Relaxation rate of a birth–death process with cooperatively repressed production

A count n = 0, 1, 2, … rises by one at rate b(n) = 50/(n² + 9) (cooperatively repressed production) and falls by one at rate d(n) = 0.5n + 0.5 min(n, 4) (decay + service). Bound the generator's gap Δ, with no cut-off on n.

Bounds are rounded outwards (lower ones down, upper ones up), and the constant B in Hardy's inequality is rounded up. Percentages come from the printed bounds.

For any observable f, the differences f(n+1) − f(n) decay under a tridiagonal matrix whose row n is −d(n), a(n) = b(n) + d(n+1), −b(n+1). Constants drop out, so its lowest level is Δ. A positive trial vector with successive ratios v(n) gives Chen's Barta-type bound Δ ≥ inf κ(n), κ = a(n) − d(n)/v(n−1) − b(n+1)v(n).
With v = 1, κ = (n⁴ + 2n³ + 19n² + 218n + 190)/[2(n² + 9)(n² + 2n + 10)] for n ≥ 4, and runs 14/9, 28/13, 2.07, 16/9, 35/34, 0.859, …. Its infimum is the limit n → ∞, so Δ ≥ 1/2.
With v = 11/10, κ = (n⁵ + 17n⁴ + 49n³ + 193n² + 2560n + 1460)/[22(n² + 9)(n² + 2n + 10)] for n ≥ 4, and runs 19/18, 1.86, 1.97, 1.85, 1.25, 1.16, …. Its least value is at n = 0, so Δ ≥ 19/18.

From π(n+1)/π(n) = b(n)/d(n+1), the equilibrium π runs 0.017, 0.096, 0.239, 0.306, 0.213, 0.095, 0.028, 0.0056, …, with median 3. Hardy's inequality gives Δ ≥ 1/(4B), where B is the largest product of a tail's probability and the resistance Σ1/(πb) between it and the median. From the unrounded π, the largest on each side are 0.352 × 1.09 for n ≤ 2 and 0.129 × 3.52 for n ≥ 5. So Δ ≥ 1/(4 × 0.455) ≥ 0.549.

To force κ ≥ x, take p(n) = b(n+1)v(n) from the pivots p(n) = a(n) − x − b(n)d(n)/p(n−1):
n | b | d | a | p at x = 1.62, rounded down | at 1.64, up
0 | 50/9 | 0 | 59/9 | 4.93 | 4.92
1 | 5 | 1 | 7 | 4.36 | 4.35
2 | 50/13 | 2 | 89/13 | 3.46 | 3.44
3 | 25/9 | 3 | 61/9 | 2.74 | 2.72
4 | 2 | 4 | 6.5 | 1.96 | 1.92
5 | 25/17 | 4.5 | 110/17 | 1.47 | 1.39
6 | 10/9 | 5 | 119/18 | 1.21 | 0.975
7 | 25/29 | 5.5 | 199/29 | – | 0.36
8 | 50/73 | 6 | 1049/146 | – | −5.87
As p(6) ≥ (4/3)b(7), continue with v = 4/3. Then κ(7 + j) − 1.62 ≥ (75j⁵ + 2403j⁴ + 31215j³ + 190565j² + 535900j + 517802)/[600(j² + 16j + 73)(j² + 14j + 58)] ≥ 0, so Δ ≥ 1.62. The pivot −5.87 shows that a finite block has a level at or below 1.64, so Δ ≤ 1.64.

The same two tests, with x optimized:
pivots kept | tail v | Δ ≥ | Δ ≤ | width over the best upper bound | seconds
2 | 6/5 | 1.38 | 4.54 | 194% | 0.1
3 | 13/10 | 1.51 | 3.30 | 110% | 0.2
5 | 4/3 | 1.614 | 2.04 | 26% | 0.1
6 | 13/10 | 1.6282 | 1.78 | 9.3% | 0.2
8 | 5/4 | 1.63105 | 1.6398 | 0.54% | 0.2
9 | 11/9 | 1.63121 | 1.6325 | 0.079% | 0.2
11 | 6/5 | 1.63123 | 1.63125 | 0.0012% | 0.2

So 1.63123 ≤ Δ ≤ 1.63125, a width of 0.0012% of the upper bound. Hardy reaches 34% of that bound, and v = 11/10 reaches 65%. The test function n has ⟨b⟩/Var n ≈ 2.945/1.730, about 1.04 times that bound (uncertified).